Carrying a lower bound's operators from one geometry to the next: 8 electrons in 6 orbitals of the cyanate ion with its N–C bond stretched to 1.35 Å

The cyanate ion (CNO⁻, SMILES N#C[O-]), with its N–C bond stretched from 1.17 to 1.35 Å. It lies along z. Bond lengths in Å: C–O 1.21. We keep 8 electrons in 6 localized RHF/cc-pVDZ orbitals, and freeze the other 14. Filled in the mean field: 1 = sp(N), 2 = px(O), 3 = πx(N–C), 4 = πy(N–C). Empty: 5 = πx*(N–C–O), 6 = πy*(N–C–O).

Let a_p and b_p remove an up and a down electron from orbital p, and E_pq = a_p†a_q + b_p†b_q. Then H = Σ h_pq E_pq + ½ Σ (pq|rs) (E_pq E_rs − δ_qr E_ps) is defined by these rounded integrals, with h_pq = h_qp and (pq|rs) = (qp|rs) = (rs|pq). Any others are set to zero. That can drop small repulsion integrals. With that and the rounding, this H is only a model of the active space. Energies are in millihartree.
h11 = −3461, h22 = −2411, h33 = −3058, h44 = −3058, h55 = −2586, h66 = −2621, h23 = −16, h25 = 189, h35 = −302, h46 = −304
(11|11) = 732, (11|22) = 200, (11|33) = 507, (11|44) = 507, (11|55) = 405, (11|66) = 405, (22|22) = 681, (22|33) = 265, (22|44) = 259, (22|55) = 409, (22|66) = 389, (33|33) = 516, (33|44) = 473, (33|55) = 454, (33|66) = 425, (44|44) = 516, (44|55) = 425, (44|66) = 454, (55|55) = 510, (55|66) = 473, (66|66) = 510
(12|12) = 3, (13|13) = 64, (14|14) = 64, (15|15) = 43, (16|16) = 43, (23|23) = 12, (25|25) = 82, (26|26) = 7, (34|34) = 22, (35|35) = 124, (36|36) = 12, (45|45) = 12, (46|46) = 124, (56|56) = 19
(11|23) = −35, (11|25) = −60, (11|35) = 159, (11|46) = 159, (22|23) = 8, (22|25) = 125, (22|35) = −78, (22|46) = −72, (33|23) = −10, (33|25) = −65, (33|35) = 68, (33|46) = 58, (44|23) = −8, (44|25) = −56, (44|35) = 58, (44|46) = 68, (55|23) = 14, (55|25) = −35, (55|35) = −28, (55|46) = −22, (66|23) = 12, (66|25) = −28, (66|35) = −22, (66|46) = −28
(12|13) = −12, (12|15) = −10, (13|15) = 50, (14|16) = 50, (23|25) = −11, (23|35) = −34, (23|46) = −27, (24|26) = −2, (24|36) = −3, (24|45) = −3, (25|35) = −5, (25|46) = −7, (26|34) = −4, (26|56) = −4, (34|36) = 5, (34|45) = 5, (34|56) = 15, (35|46) = 101, (36|45) = 12, (36|56) = −3, (45|56) = −3

E₀ is the lowest energy of this finite-basis H for 8 electrons with total spin 0. ⟨H⟩ is linear in the moments γ_pq = ⟨E_pq⟩ and Γ(pq|rs) = ⟨E_pq E_rs⟩ − δ_qr γ_ps, the spin-free one- and two-electron reduced density matrices (RDMs). As H is real, we can take the state to be real, with γ_pq = γ_qp and Γ(pq|rs) = Γ(rs|pq) = Γ(qp|sr). Minimizing ⟨H⟩ over all values of the moments that meet a chosen set of necessary conditions is a semidefinite program, and gives a lower bound (the variational 2-RDM method, or bootstrap).

Our operators are the excitations E_pq, the triplet excitations M_pq = √6 b_p†a_q, the singlet pairs S_pq = b_q a_p + b_p a_q, the triplet pairs T_pq = √6 a_q a_p, the hole pairs S† and T†, and c_p = √2 a_p and c†. The square roots only clear fractions. Averaging a state over all directions of its spin leaves γ and Γ unchanged, so we always do so, for trial states too. Then γ and Γ determine the averages of our operators' products. Normal ordering gives
⟨E_pq†E_rs⟩ = δ_pr γ_qs + Γ(qp|rs)
⟨M_pq†M_rs⟩ = 3δ_pr γ_qs − Γ(qp|rs) − 2Γ(qs|rp)
⟨S_pq†S_rs⟩ = Γ(pr|qs) + Γ(ps|qr)
⟨T_pq†T_rs⟩ = Γ(pr|qs) − Γ(ps|qr)
For holes, add 2δ_pq w_rs + 2δ_rs w_pq − δ_ps w_rq − δ_rq w_ps to each Γ(pq|rs), where w = δ − γ.

The N-representability conditions that we impose are:
- Sum rules, two for the number of electrons and one for the total spin: Σ γ_pp = 8, Σ_r Γ(pq|rr) = 7γ_pq and Σ_r Γ(pr|rq) = −2γ_pq.
- Box bounds: 0 ≤ γ_pp ≤ 2, 0 ≤ Γ(pp|qq) ≤ 4, and any other γ is within ±1 and Γ within ±2.
- ⟨A†A⟩ ≥ 0 for each single operator A above.
- The square O†O has ⟨O†O⟩ ≥ 0 for every real combination O of the operators in a chosen basis, so that their moment matrix ⟨A†B⟩ is positive semidefinite. It has a block for each type of operator, and the constant 1 counts as type E. Complete blocks give the P (S, T), Q (S†, T†) and G (E, M) conditions.

This H is small enough to diagonalize, so we do that first. To make a trial state, we take the main kets of the exact lowest state, and optimize and round their amplitudes. This trial state, which we don't normalize, gives an upper bound. In its kets, pq creates the singlet pair a_p†b_q† + a_q†b_p†, and pp creates a_p†b_p†.
ψ = 200|11 22 33 44⟩ − 24|11 22 33 66⟩ − 24|11 22 44 55⟩ − 13|11 22 35 46⟩ − 12|11 33 44 55⟩ − 6|11 22 33 46⟩ − 5|11 22 35 44⟩ + 4|11 22 34 56⟩ − 4|11 22 35 66⟩ − 4|11 22 46 55⟩ + 4|11 22 55 66⟩ − 4|22 33 44 55⟩ − 4|22 33 44 66⟩ − 3|11 22 44 66⟩ − 3|11 23 44 55⟩ − 2|11 23 46 55⟩ + 2|11 25 33 46⟩ + 2|11 25 33 66⟩ + 2|11 33 55 66⟩ + |11 33 46 55⟩
Its energy is U ≈ −13084.143, and its correlation energy, counted from its first ket, is 67. The orbitals hold 2.00, 1.99, 1.95, 1.94, 0.06 and 0.06 electrons. By the gap we mean U minus the lower bound, and by a gain or loss a rise or fall of the lower bound. We also solve with complete blocks beforehand, and use that bound and E₀ to judge our progress and decide when to stop.

We start with these operators in the basis:
Complete blocks: E, M
The bound is then −13104.85.

At each step we look for single operators or small groups that would rule out the current minimizer, and shortlist them, mainly by cheap estimates that use ψ. We try each candidate by solving again, and keep the one that raises the bound most per operator. Those that we show or work through are picked afterwards: the winner, and a sample that favours large gains and violations. Choices are made before rounding, and ties or very near ties are broken arbitrarily. Gains, losses and computed bounds follow from the rounded gaps, so a very small gain or loss shows as zero. Moments, matrix entries, weights and other diagnostics are each rounded from unrounded values, so they can disagree in the last digits, or show as zero when small. Numbers are computed in floating point unless they are called proved. Proved bounds are rounded outwards, and the windows between them come from the printed numbers, as do percentages. By the minimizer we mean the optimal moments, taken near their analytic centre if they aren't unique.

The dual solution is a certificate: it writes ⟨H⟩ as the bound plus nonnegative terms, such as weighted squares. A term's slack is its value in ψ, so the slacks add up to the gap and show where the bound, or ψ, falls short. In a tight certificate, an operator's square can therefore have a large weight only if the operator nearly annihilates ψ. A certificate's split into squares isn't unique, so squares that we quote in different places can come from different splits. If a square averages to −v at the minimizer, forcing it up to zero should raise the bound by about kv²/2, where k is its stiffness. A new operator often gains more than that, since it allows other squares too. One extra solve gives the stiffness of every square: 1/k = gᵀ(∇²Φ)⁻¹g, where g is the gradient of that average with respect to the independent moments, and Φ = −μ Σ log det is the interior-point solver's barrier, summed over the blocks and scalar inequalities, at the central path's point with μ = gap/200.

Step 1. The gap is 20.71. We try 13 candidates, and show 7.
Slack in each block or other part of the certificate, leaving out any that rounds to zero: single operators 0.4, E 12.0, M 8.3.
Terms with most slack, taking at most one from each block: the square of E22 + 0.75 E25 + 0.3 E55 − 2.1 + … with weight 259 has 4.2; the square of M25 − 0.45 M23 − 0.15 M35 − 0.13 M52 + … with weight 51 has 2.1.
The off-diagonal moments that lower the minimizer's energy most, relative to ψ, are γ25 = −0.037 (−0.007 in ψ; coefficient 378 in ⟨H⟩, counting every term with this moment), Γ(25|25) = −0.25 (−0.12 in ψ; coefficient 82 in ⟨H⟩), Γ(22|25) = −0.05 (−0.01 in ψ; coefficient 250 in ⟨H⟩) and Γ(35|35) = −0.29 (−0.23 in ψ; coefficient 124 in ⟨H⟩).
add | lowest eigenvector of the enlarged matrix | eigenvalue −v | eigenvector's square in ψ | k | kv²/2 | gain
S11†, S33† | 0.9 S11† + 0.5 S33† | −0.025 | 0.028 | 1100 | 0.34 | 0.39
S11†, S33†, S55† | 0.7 S33† + 0.7 S11† + 0.2 S55† | −0.13 | 0.021 | 500 | 4.2 | 3.46
S22†, S33†, S55† | 0.7 S22† + 0.7 S33† + 0.2 S55† | −0.16 | 0.020 | 120 | 1.5 | 4.16
S22†, S55† | S22† + 0.1 S55† | −0.064 | 0.019 | 1800 | 3.7 | 3.50
S33†, S55† | S33† + 0.2 S55† | −0.042 | 0.010 | 420 | 0.37 | 0.30
T25†, T35† | 0.7 T25† + 0.7 T35† | −0.033 | 0.0018 | 1100 | 0.60 | 0.81
T34†, T56† | T34† + 0.07 T56† | −0.030 | 0.0077 | 1400 | 0.63 | 0.45
We keep S22† and S55†. To see why S22† and S55† go together, note that S22†|11 33 44 55⟩ = S55†|11 22 33 44⟩. These kets have amplitudes −12 and 200 in ψ, so they cancel in S22† + 0.06 S55†. Its square averages to 0.00011 in ψ, against 0.014 for S22† alone. The new certificate has S55† in the square of S22† + 0.11 S55†, with weight 115, and its cross terms with S55† supply 48 of the coefficient 82 of Γ(25|25) in ⟨H⟩.

Step 2. The gap is 17.21. We try 15 candidates, and show 7.
(a) The minimizer has Γ(13|13) = −0.022 (0.005 in ψ; coefficient 64 in ⟨H⟩) and Γ(15|15) = −0.14 (−0.04 in ψ; coefficient 43 in ⟨H⟩). For A = S11†, B = S33†, C = S55† and D = S66†,
⟨A†A⟩ = 4 − 4γ11 + 2Γ(11|11) = 0.01
⟨A†B⟩ = 2Γ(13|13) = −0.04, ⟨B†B⟩ = 4 − 4γ33 + 2Γ(33|33) = 0.07
⟨A†C⟩ = 2Γ(15|15) = −0.28, ⟨B†C⟩ = 2Γ(35|35) = −0.57, ⟨C†C⟩ = 4 − 4γ55 + 2Γ(55|55) = 3.76
⟨A†D⟩ = 2Γ(16|16) = −0.30, ⟨B†D⟩ = 2Γ(36|36) = −0.24, ⟨C†D⟩ = 2Γ(56|56) = 0.03, ⟨D†D⟩ = 4 − 4γ66 + 2Γ(66|66) = 3.77
So O = A + B + 0.2C + 0.1D has ⟨O†O⟩ = −0.26, against 0.036 in ψ.
Adding S11†, S33† and S66† would give the enlarged matrix the lowest eigenvalue −0.21, whose eigenvector's square has stiffness 170, which suggests a gain of 3.7. They gain 6.29, and separately they gain 0.60, 0.66 and 1.36.
(b) The minimizer has Γ(22|22) = 1.948 (1.99 in ψ), Γ(25|25) = −0.20 (−0.12 in ψ; coefficient 82 in ⟨H⟩), Γ(33|33) = 1.895 (1.920 in ψ), γ22 = 1.963, γ33 = 1.931, γ55 = 0.09, Γ(23|23) = 0.005, Γ(35|35) = −0.283 and Γ(55|55) = 0.07. For O = S33† + 0.8 S22† + 0.2 S55†,
⟨O†O⟩ = [4 − 4γ33 + 2Γ(33|33)] + 0.64[4 − 4γ22 + 2Γ(22|22)] + 0.04[4 − 4γ55 + 2Γ(55|55)] + 3.2Γ(23|23) + 0.8Γ(35|35) + 0.64Γ(25|25) = 0.066 + 0.028 + 0.151 + 0.016 − 0.226 − 0.128 = −0.093, against 0.0085 in ψ.
Adding S33† would give eigenvalue −0.058 and stiffness 190, so we expect 0.32. It gains 0.66.
Gains from other candidates: S11† → 0.60; S11†, S44† and S66† → 5.82; S25† → 2.94; S44† → 0.06; T25† and T35† → 1.17.
We keep S25†, which puts a singlet pair into px(O) and πx*(N–C–O). Since S25† puts an electron into the nearly full px(O), it nearly annihilates ψ, and its square averages to only 0.0011 there. The new certificate has S25† in the square of S22† + 0.54 S25† + 0.09 S55†, with weight 185.

Step 3. The gap is 14.27. We try 14 candidates, and show 10.
Slack by part: single operators 1.0, E 6.4, M 6.1, S† 0.8.
Terms with most slack: the square of E22 − 0.91 E35 − 0.76 E46 − 3.34 + … with weight 209 has 2.4; the square of M15 + 0.21 M13 − 0.17 M31 − 0.07 M51 + … with weight 66 has 1.3.
(a) The minimizer has Γ(13|13) = −0.016 (0.005 in ψ; coefficient 64 in ⟨H⟩) and Γ(16|16) = −0.13 (−0.04 in ψ; coefficient 43 in ⟨H⟩). For A = S11†, B = S33† and C = S66†,
⟨A†A⟩ = 4 − 4γ11 + 2Γ(11|11) = 0.019
⟨A†B⟩ = 2Γ(13|13) = −0.033, ⟨B†B⟩ = 4 − 4γ33 + 2Γ(33|33) = 0.05
⟨A†C⟩ = 2Γ(16|16) = −0.26, ⟨B†C⟩ = 2Γ(36|36) = −0.18, ⟨C†C⟩ = 4 − 4γ66 + 2Γ(66|66) = 3.78
So O = A + 0.6B + 0.1C has ⟨O†O⟩ = −0.038, against 0.053 in ψ.
Adding S11†, S33† and S66† would give eigenvalue −0.17 and stiffness 190, so we expect 2.7. They gain 5.30, and separately they gain 0.24, 0.46 and 0.97.
(b) The minimizer has Γ(26|26) = −0.197 (0.00 in ψ; coefficient 7 in ⟨H⟩), Γ(46|46) = −0.276 (−0.23 in ψ; coefficient 124 in ⟨H⟩), Γ(16|16) = −0.131 (−0.04 in ψ; coefficient 43 in ⟨H⟩), Γ(11|11) = 1.99, Γ(12|12) = −0.01, Γ(14|14) = −0.02, Γ(22|22) = 1.97, Γ(24|24) = 0.00, Γ(44|44) = 1.89 and Γ(66|66) = 0.0615. For O = S66 + 0.15 S44 + 0.1 S22 + 0.07 S11,
⟨O†O⟩ = 2Γ(66|66) + 0.045Γ(44|44) + 0.02Γ(22|22) + 0.0098Γ(11|11) + 0.6Γ(46|46) + 0.4Γ(26|26) + 0.28Γ(16|16) + 0.06Γ(24|24) + 0.042Γ(14|14) + 0.028Γ(12|12) = 0.2670 (diagonal) − 0.2822 (cross terms) = −0.0152, against 0.060 in ψ.
Adding S11, S22, S44 and S66 would give eigenvalue −0.015 and stiffness 480, so we expect 0.05. They gain 0.07.
Gains from other candidates: S11† and S33† → 3.11; S11†, S33†, S44† and S66† → 7.15; S11†, S44† and S66† → 4.95; S11† and S66† → 2.64; S35† → 0.08; S44† → 0.04; S66† → 0.97; T34† and T56† → 0.35.
We keep S11†, S33†, S44† and S66†. Note that S44†|11 22 33 66⟩ = S66†|11 22 33 44⟩. These kets have amplitudes −24 and 200 in ψ, so they cancel in S44† + 0.12 S66†. Its square averages to 0.0049 in ψ, against 0.060 for S44† alone. The new certificate has S66† in the square of S11† + 0.33 S44† + 0.22 S22† + 0.08 S66† + …, with weight 98, and its cross terms with S66† supply 31 of the coefficient 43 of Γ(16|16) in ⟨H⟩.

With 7 operators added, the gap is 7.12. We stop here, and accept this gap against the 4.05 that complete blocks would leave. We try removing each operator in turn, and drop 20 that add little. We keep these, with a gap of 7.65:
Block E: all but E11, E12, E13, E14, E15, E16, E21, E24, E31, E41, E42, E51, E54, E61, E62 and E63
Block M: all but M11, M24, M34 and M62
Block S†: S11†, S22†, S25†, S33†, S44†, S55†, S66†

The sum-of-squares certificate for the conditions that we chose, rounded to rational numbers and verified in exact arithmetic, proves E₀ ≥ −13091.80. These are some of its main squares:
weight | operator | slack
206 | E46 − 0.56 E22 + 0.49 E35 + 1.51 + … | 1.5
147 | E35 − 0.45 E22 − 0.29 E66 + 1.36 + … | 0.7
114 | M55 + 0.91 M33 + 0.91 M66 + 0.84 M44 + … | 0.1
44 | E33 + 0.96 E55 + 0.92 E23 − 2.77 + … | 0.5
The sum M33 + M55 is √6 times the spin-lowering operator of πx(N–C) and πx*(N–C–O) together, whose spins largely cancel: its square averages to 0.013 in ψ, against 0.074 for M55 alone.

With the trial state, we have proved −13091.80 ≤ E₀ ≤ −13084.14, a window of 7.66, or 11% of ψ's correlation energy. Our earlier diagonalization gave E₀ ≈ −13084.68, so the lower bound is off by 7.12 and the upper by 0.54.

The next geometry: 8 electrons in 6 orbitals of the cyanate ion with its N–C bond stretched to 1.85 Å. The orbitals are now 1 = s(N), 2 = πx(C–O), 3 = px(N), 4 = py(N), 5 = πx*(C–O), 6 = πy*(C–O). We number each geometry's orbitals to match the last as well as we can, by their names, integrals and mean-field density, and carry each operator over by those numbers. H now has these integrals:
h11 = −3712, h22 = −2206, h33 = −3038, h44 = −3038, h55 = −2155, h66 = −2201, h23 = 8, h25 = −108, h35 = 356, h46 = 349
(11|11) = 681, (11|22) = 182, (11|33) = 579, (11|44) = 579, (11|55) = 298, (11|66) = 298, (22|22) = 654, (22|33) = 207, (22|44) = 205, (22|55) = 460, (22|66) = 433, (33|33) = 548, (33|44) = 498, (33|55) = 322, (33|66) = 308, (44|44) = 548, (44|55) = 308, (44|66) = 322, (55|55) = 518, (55|66) = 476, (66|66) = 518
(13|13) = 110, (14|14) = 110, (15|15) = 18, (16|16) = 18, (23|23) = 7, (25|25) = 109, (26|26) = 10, (34|34) = 25, (35|35) = 69, (36|36) = 6, (45|45) = 6, (46|46) = 69, (56|56) = 21
(11|23) = −13, (11|25) = 39, (11|35) = −129, (11|46) = −129, (22|23) = −13, (22|25) = −119, (22|35) = 74, (22|46) = 67, (33|23) = −8, (33|25) = 43, (33|35) = −101, (33|46) = −86, (44|23) = −6, (44|25) = 39, (44|35) = −86, (44|46) = −101, (55|23) = 16, (55|25) = 33, (55|35) = 61, (55|46) = 52, (66|23) = 13, (66|25) = 24, (66|35) = 52, (66|46) = 61
(12|13) = −7, (12|15) = 3, (13|15) = −44, (14|16) = −44, (23|25) = 23, (23|35) = 12, (23|46) = 9, (24|26) = 2, (24|56) = 2, (25|35) = 4, (26|34) = 2, (26|36) = 2, (26|45) = 2, (26|56) = 4, (34|36) = −8, (34|45) = −8, (34|56) = 7, (35|46) = 58, (36|45) = 6, (36|56) = 5, (45|56) = 5

As before, we first diagonalize H, solve with complete blocks, and make a trial state:
ψ = 500|11 22 33 44⟩ − 54|11 22 33 66⟩ − 49|11 33 44 55⟩ − 45|11 22 44 55⟩ + 43|11 22 33 46⟩ − 40|11 22 35 46⟩ + 25|11 22 35 44⟩ + 17|11 22 35 66⟩ + 16|11 22 46 55⟩ + 10|11 25 33 44⟩ − 8|11 33 46 55⟩ + 7|11 25 33 46⟩ + 7|11 33 55 66⟩ − 4|11 22 55 66⟩ − 4|11 25 33 66⟩ − 4|11 33 44 66⟩ + 3|11 22 34 56⟩ + 3|11 23 46 55⟩ + 3|11 24 33 56⟩ − 3|22 33 44 55⟩ − 3|22 33 44 66⟩ − 2|11 23 55 66⟩
Its energy is U ≈ −13103.704, and its correlation energy, counted from its first ket, is 43. The orbitals hold 2.00, 1.98, 1.95, 1.93, 0.07 and 0.07 electrons.

With the same 60 operators, the bound is −13115.74 and the gap is 12.04. This is what removing some of them would lose, for the last H and for this one:
operator | loss before | loss now
E25 | 1.39 | 1.59
E45 | 1.18 | 3.06
E52 | 1.28 | 0.96
E65 | 0.86 | 0.66
M21 | 0.25 | 0.04
M26 | 8.25 | 15.37
M41 | 13.68 | 7.92
M52 | 0.13 | 1.04
M66 | 0.61 | 1.58
S44† | 3.66 | 2.17

In tables, O combines the new operators, and perhaps some already in the basis, so that its square has a negative average at the minimizer.

Steps 1 to 3, showing only what we keep:
step | gap | add | O | ⟨O†O⟩ | in ψ | gain
1 | 12.04 | S46† | S25† + 0.6 S46† − 0.4 S44† | −0.023 | 0.014 | 1.25
2 | 10.79 | T34†, T36†, T56† | T34† − 0.2 T36† + 0.1 T56† | −0.062 | 0.011 | 3.23
3 | 7.56 | S35† | S33† − 0.5 S22† − 0.5 S35† | −0.017 | 0.0010 | 0.80

Step 4. The gap is 6.76. We try 17 candidates, and show 8.
Terms with most slack: the square of E22 + 0.71 E55 + 0.69 E35 − 2.23 + … with weight 147 has 1.6; the square of S26† with weight 30 has 0.6; the square of S22† + 0.19 S33† + 0.16 S55† + 0.14 S11† + … with weight 90 has 0.6.
(a) The minimizer has Γ(26|36) = −0.25 (0.00 in ψ; coefficient 4 in ⟨H⟩), Γ(26|54) = 0.027 (0.000 in ψ; coefficient 4 in ⟨H⟩), γ33 = 1.93, γ55 = 0.079, γ66 = 0.107, Γ(26|62) = −0.071, Γ(36|45) = 0.11, Γ(36|63) = −0.06 and Γ(45|54) = −0.051. For O = E26 − 0.8 E45 + 0.2 E63,
⟨O†O⟩ = [γ66 + Γ(26|62)] + 0.64[γ55 + Γ(45|54)] + 0.04[γ33 + Γ(36|63)] − 1.6Γ(26|54) + 0.4Γ(26|36) − 0.32Γ(36|45) = 0.036 + 0.018 + 0.075 − 0.043 − 0.100 − 0.035 = −0.049, against 0.047 in ψ.
Adding E63 would give eigenvalue −0.034 and stiffness 370, so we expect 0.21. It gains 0.20.
(b) The minimizer has Γ(26|36) = −0.25 (0.00 in ψ; coefficient 4 in ⟨H⟩) and Γ(33|66) = 0.16 (0.10 in ψ). For A = M36, B = M54 and C = M62,
⟨A†A⟩ = 3γ66 − 2Γ(33|66) − Γ(36|63) = 0.062
⟨A†B⟩ = −2Γ(35|46) − Γ(36|45) = 0.47, ⟨B†B⟩ = 3γ44 − 2Γ(44|55) − Γ(45|54) = 5.59
⟨A†C⟩ = −3Γ(26|36) = 0.76, ⟨B†C⟩ = −2Γ(24|56) − Γ(26|54) = 0.05, ⟨C†C⟩ = 3γ22 − 2Γ(22|66) − Γ(26|62) = 5.67
So O = A − 0.1B − 0.1C has ⟨O†O⟩ = −0.070, against 0.078 in ψ.
Adding M62 would give eigenvalue −0.11 and stiffness 100, so we expect 0.61. It gains 0.71.
Gains from other candidates: E24 → 0.11; M34 → 0.08; S23 and S66 → 0.06; S23† → 0.49; T25† and T46† → 0.21; T45† → 0.55.
We keep M62, which moves an electron from πx(C–O) to πy*(C–O) and flips its spin.

Step 5. The gap is 6.05. We try 17 candidates, and show 6.
add | eigenvector | −v | in ψ | k | kv²/2 | gain
M34 | 0.6 M65 + 0.5 M43 − 0.3 M34 − 0.3 M56 + … | −0.018 | 0.030 | 0.25 | <0.01 | 0.05
S22, S55 | S55 + 0.1 S22 | −0.0088 | 0.043 | 950 | 0.04 | 0.04
S34†, S36†, S56† | S34† − 0.3 S36† + 0.09 S56† | −0.026 | 0.0016 | 5600 | 1.9 | 1.72
S34†, S45†, S56† | S34† − 0.3 S45† + 0.08 S56† | −0.025 | 0.0010 | 4900 | 1.5 | 1.65
T24† | 0.9 T34† − 0.3 T24† − 0.2 T36† + 0.07 T56† | −0.0043 | 0.0042 | 500 | <0.01 | 0.01
T26† | 0.7 T34† − 0.6 T26† − 0.3 T36† + 0.03 T56† | −0.011 | 0.025 | 430 | 0.03 | 0.04
We keep S34†, S36† and S56†. Note that S34†|11 22 35 46⟩ = S56†|11 22 33 44⟩ and S34†|11 22 34 56⟩ = −2 S56†|11 22 33 44⟩. In ψ, |11 22 35 46⟩, |11 22 34 56⟩ and |11 22 33 44⟩ have amplitudes −40, 3 and 500, so they cancel in S34† + 0.092 S56†. Its square averages to 0.0063 in ψ, against 0.020 for S34† alone. The new certificate has S56† in the square of S34† − 0.3 S36† + 0.09 S56†, with weight 108, and its cross terms with S56† supply 19 of the coefficient 116 of Γ(35|46) in ⟨H⟩.

Step 6. The gap is 4.33. We try 14 candidates, and show 9.
Slack by part: single operators 0.22, E 2.22, M 1.08, S† 0.51, T† 0.30.
(a) The minimizer has γ66 = 0.10 (0.07 in ψ). For A = S26† and B = S36†,
⟨A†A⟩ = 2 − γ22 − γ66 + Γ(22|66) + Γ(26|62) = 0
⟨A†B⟩ = −γ23 + Γ(23|66) + Γ(26|63) = −0.015, ⟨B†B⟩ = 2 − γ33 − γ66 + Γ(33|66) + Γ(36|63) = 0.028
So O = A + 0.4B has ⟨O†O⟩ = −0.0075, against 0.024 in ψ.
Adding S26† would give eigenvalue −0.0095 and stiffness 1500, so we expect 0.07. It gains 0.10.
(b) The minimizer has γ35 = 0.00 (0.04 in ψ; coefficient 712 in ⟨H⟩) and Γ(33|44) = 3.74 (3.79 in ψ). For A = T34† and B = T45†,
⟨A†A⟩ = 6 − 3γ33 − 3γ44 + Γ(33|44) − Γ(34|43) = 0.034
⟨A†B⟩ = 3γ35 + Γ(34|45) − Γ(35|44) = −0.108, ⟨B†B⟩ = 6 − 3γ44 − 3γ55 + Γ(44|55) − Γ(45|54) = 0.18
So O = A + 0.5B has ⟨O†O⟩ = −0.029, against 0.011 in ψ.
Adding T45† would give eigenvalue −0.036 and stiffness 1800, so we expect 1.2. It gains 1.21.
(c) The minimizer has γ35 = 0.00 (0.04 in ψ; coefficient 712 in ⟨H⟩) and Γ(33|44) = 3.74 (3.79 in ψ). For A = S34† and B = S45†,
⟨A†A⟩ = 2 − γ33 − γ44 + Γ(33|44) + Γ(34|43) = 0.019
⟨A†B⟩ = −γ35 + Γ(34|45) + Γ(35|44) = 0.043, ⟨B†B⟩ = 2 − γ44 − γ55 + Γ(44|55) + Γ(45|54) = 0.052
So O = A − 0.7B has ⟨O†O⟩ = −0.016, against 0.0064 in ψ.
Adding S45† would give eigenvalue −0.015 and stiffness 4900, so we expect 0.55. It gains 0.74.
Gains from other candidates: E24 → 0.00; E54 → 0.03; E62 → 0.06; M34 → 0.32; S23† → 0.25; S24† → 0.01.
We keep T45†, which puts a triplet pair into py(N) and πx*(C–O).

With 10 operators added, the gap is 3.12. We stop here to keep the program small. We try removing each operator in turn, and drop 10 that add little. We keep these, with a gap of 3.25:
Block E: all but E11, E12, E13, E14, E15, E16, E21, E24, E31, E36, E41, E42, E51, E54, E61, E62 and E63
Block M: all but M11, M12, M14, M15, M16, M24, M31, M34, M41, M42, M51 and M61
Block S†: all but S12†, S13†, S14†, S15†, S16†, S23†, S24†, S26† and S45†
Block T†: T34†, T36†, T45†, T56†

The sum-of-squares certificate for the conditions that we chose, rounded to rational numbers and verified in exact arithmetic, proves E₀ ≥ −13106.95. These are some of its main squares:
weight | operator | slack
302 | E22 + 0.89 E55 + 0.8 E66 − 4.02 + … | 0.38
178 | M22 + 0.85 M55 + 0.8 M66 + 0.75 M33 + … | 0.03
134 | S22† + 0.12 S55† + 0.12 S35† + … | 0.18
51 | M25 − 0.6 M66 − 0.52 M55 − 0.51 M33 + … | 0.25
The sum M33 + M55 is √6 times the spin-lowering operator of px(N) and πx*(C–O) together, whose spins largely cancel: its square averages to 0.0055 in ψ, against 0.10 for M55 alone.

With the trial state, we have proved −13106.95 ≤ E₀ ≤ −13103.70, a window of 3.25, or 7.6% of ψ's correlation energy. Our earlier diagonalization gave E₀ ≈ −13103.82, so the lower bound is off by 3.13 and the upper by 0.12.

The next geometry: 8 electrons in 6 orbitals of the cyanate ion with its N–C bond stretched to 2.60 Å. H now has these integrals:
h11 = −3693, h22 = −1978, h33 = −3070, h44 = −3070, h55 = −1682, h66 = −1733, h23 = 15, h25 = −20, h35 = 216, h46 = 212
(11|11) = 665, (11|22) = 149, (11|33) = 609, (11|44) = 609, (11|55) = 199, (11|66) = 199, (22|22) = 645, (22|33) = 152, (22|44) = 152, (22|55) = 489, (22|66) = 459, (33|33) = 603, (33|44) = 544, (33|55) = 202, (33|66) = 199, (44|44) = 603, (44|55) = 199, (44|66) = 202, (55|55) = 555, (55|66) = 508, (66|66) = 555
(13|13) = 124, (14|14) = 124, (15|15) = 3, (16|16) = 3, (23|23) = 2, (25|25) = 123, (26|26) = 12, (34|34) = 30, (35|35) = 16, (46|46) = 16, (56|56) = 24
(11|23) = −5, (11|25) = 24, (11|35) = −66, (11|46) = −66, (22|23) = −9, (22|25) = −118, (22|35) = 39, (22|46) = 36, (33|23) = −5, (33|25) = 24, (33|35) = −64, (33|46) = −55, (44|23) = −4, (44|25) = 23, (44|35) = −55, (44|46) = −64, (55|23) = 7, (55|25) = 34, (55|35) = 43, (55|46) = 37, (66|23) = 5, (66|25) = 24, (66|35) = 37, (66|46) = 43
(12|13) = −2, (13|15) = −20, (14|16) = −20, (23|25) = 13, (23|35) = 2, (23|46) = 2, (25|35) = 3, (26|56) = 5, (34|36) = −4, (34|45) = −4, (35|46) = 14, (36|56) = 3, (45|56) = 3

As before, we first diagonalize H, solve with complete blocks, and make a trial state:
ψ = 200|11 22 33 44⟩ − 25|11 33 44 55⟩ + 6|11 25 33 44⟩ − 3|11 22 33 66⟩ + 3|11 22 35 44⟩ − 3|11 22 35 46⟩ − 3|11 22 44 55⟩ − 2|11 33 44 66⟩
Its energy is U ≈ −12822.382, and its correlation energy, counted from its first ket, is 16.4. The orbitals hold 2.00, 1.97, 2.00, 2.00, 0.03 and 0.00 electrons.

With the same 60 operators, the bound is −12822.923 and the gap is 0.541. This is what removing some of them would lose, for the last H and for this one:
operator | loss before | loss now
E22 | 916 | 380
E33 | 6.05 | 1.866
E45 | 0.16 | 0.001
E46 | 71.0 | 22.25
E53 | 11.70 | 0.171
M13 | 27.9 | 8.00
M54 | 0.22 | 0.027
M62 | 0.43 | 0.001
S44† | 223.1 | 248.8

We add nothing here, and accept this gap against the 0.223 that complete blocks would leave. We try removing each operator in turn, and drop E43, E45 and M62, which add little. The gap is then 0.543.

The sum-of-squares certificate for the conditions that we chose, rounded to rational numbers and verified in exact arithmetic, proves E₀ ≥ −12822.925. These are some of its main squares:
weight | operator | slack
328 | E55 + 0.99 E22 + 0.96 E66 − 5.51 + … | 0.05
192 | S22† − 0.16 S25† + 0.12 S55† + 0.03 S35† + … | 0.04
180 | M22 + 0.51 M66 + 0.5 M33 + 0.49 M44 + … | 0.01
101 | E25 + 0.13 E52 − 0.11 E44 + 0.42 + … | 0.02
The sum E22 + E55 counts the electrons in πx(C–O) and πx*(C–O) together, and that number fluctuates much less than its parts: its variance is 0.0026 in ψ, against 0.064 for E55 alone.

With the trial state, we have proved −12822.925 ≤ E₀ ≤ −12822.381, a window of 0.544, or 3.3% of ψ's correlation energy. Our earlier diagonalization gave E₀ ≈ −12822.588, so the lower bound is off by 0.337 and the upper by 0.207.

Here is a summary, with the gap that each H has if we give it the final basis, or complete blocks:
N–C in Å | gap at first | added | dropped | kept | gap then | with the final basis | with complete blocks
1.35 | 20.71 | 7 | 20 | 60 | 7.65 | 16.63 | 4.05
1.85 | 12.04 | 10 | 10 | 60 | 3.25 | 12.30 | 0.993
2.6 | 0.541 | 0 | 3 | 57 | 0.543 | 0.543 | 0.223